Casimir inequalities for a spin-(1, 1, 3/2, ½) Heisenberg branched chain with four sites and two pendant spins per cell

Each cell n ∈ ℤ has spins aₙ, bₙ, cₙ and dₙ of lengths 1, 1, 3/2 and ½ (ħ = 1), and

H = Σₙ [aₙ·bₙ + aₙ·aₙ₊₁ + bₙ·cₙ + bₙ·dₙ].

Bound the ground-state energy per cell, e, in exact rationals by adding angular momenta.

Bounds are rounded outwards (lower ones down, upper ones up), but a fraction's decimal after ≈ is rounded to the nearest. The gap and percentages come from the printed bounds.

Averaged over n, let x = ⟨aₙ·bₙ⟩, y = ⟨aₙ·aₙ₊₁⟩, z = ⟨bₙ·cₙ⟩ and u = ⟨bₙ·dₙ⟩, so that e = x + y + z + u. A block here is two groups of spins, with one coupling inside each and one between them. The pairs in a group of total length A add up to [A(A + 1) − Σs(s + 1)]/2, and groups of lengths A ≥ B have a scalar product in [−B(A + 1), AB]. A block's lowest level is a linear inequality on the means, and a linear program combines these.

Single bonds give x ≥ −2, y ≥ −2, z ≥ −5/2 and u ≥ −1, so e ≥ −2 − 2 − 5/2 − 1 = −15/2 = −7.5.

Blocks of three spins:
- b₁·(a₁ + c₁) ≥ −1×(5/2 + 1), so x + z ≥ −7/2 (the last optimum had −9/2).
- a₂·(a₁ + a₃) ≥ −1×(2 + 1), so y ≥ −3/2 (was −2).
Then e = (x + z) + y + u ≥ −7/2 − 3/2 − 1 = −6. An optimal point is x = −3/2, y = −3/2, z = −2, u = −1.

Blocks of four spins:
- b₁·(a₁ + c₁ + d₁) ≥ −1×(3 + 1), so x + z + u ≥ −4 (was −9/2).
Then e = (x + z + u) + y ≥ −4 − 3/2 = −11/2 = −5.5. An optimal point is x = −1, y = −3/2, z = −2, u = −1. Such blocks of five or six gain nothing in x, y, z and u alone.

All two-group blocks of up to six among nine consecutive spins (ordered a₁, b₁, c₁, d₁, a₂, …), with 26 unknowns, stay at −11/2.

From above, take products of blocks in which two groups at full length are coupled to their least total spin. The projection theorem gives the moments, and a bond between blocks has their product. Periods of 1 and 2 cells were searched.
- Single spins, repeated every two cells: point a₁, c₁, d₁, b₂ up and b₁, a₂, c₂, d₂ down. Then x = −1, y = −1, z = −3/2 and u = −1/2, so e ≤ −4.
- Pairs: nothing lower was found.
- Up to five spins, repeated every two cells: couple a₁ + c₁ + d₁ (spin 3) with b₁ to total spin 2, pointing up, so that ⟨a₁·b₁⟩ = −4/3, ⟨b₁·c₁⟩ = −2, ⟨b₁·d₁⟩ = −2/3, ⟨aᶻ₁⟩ = 8/9, ⟨cᶻ₁⟩ = 4/3, ⟨dᶻ₁⟩ = 4/9 and ⟨bᶻ₁⟩ = −2/3; likewise a₂ + c₂ + d₂ with b₂, pointing down. Then x = −4/3, y = −64/81, z = −2 and u = −2/3, so e ≤ −388/81 ≈ −4.7901.

Numerically, weighted clusters of 9 spins certify e ≥ −5.535 (0.08 s for the best cluster tried), and a matrix-product state of bond dimension 32 certifies e ≤ −5.132 (1 s). The gap between the rational bounds −11/2 and −388/81 is 0.710, about 14% of |e| ≈ 5.132.

The matrix-product state has x = −1.083, y = −1.235, z = −2.111 and u = −0.704 (uncertified). Its excess over −11/2, which includes its own error, is the sum of each inequality's slack times its multiplier:

inequality | slack | multiplier | product
x + z + u ≥ −4 | 0.102 | 1 | 0.102
y ≥ −3/2 | 0.265 | 1 | 0.265

These products, from the rounded means, add up to 0.367.

With coupling J on the u bonds, e = x + y + z + Ju. The inequalities above give:

J | optimal x, y, z, u | e ≥
0 to 1 | −1, −3/2, −5/2, −1/2 | −5 − (1/2)J
1 to 4 | −1, −3/2, −2, −1 | −9/2 − J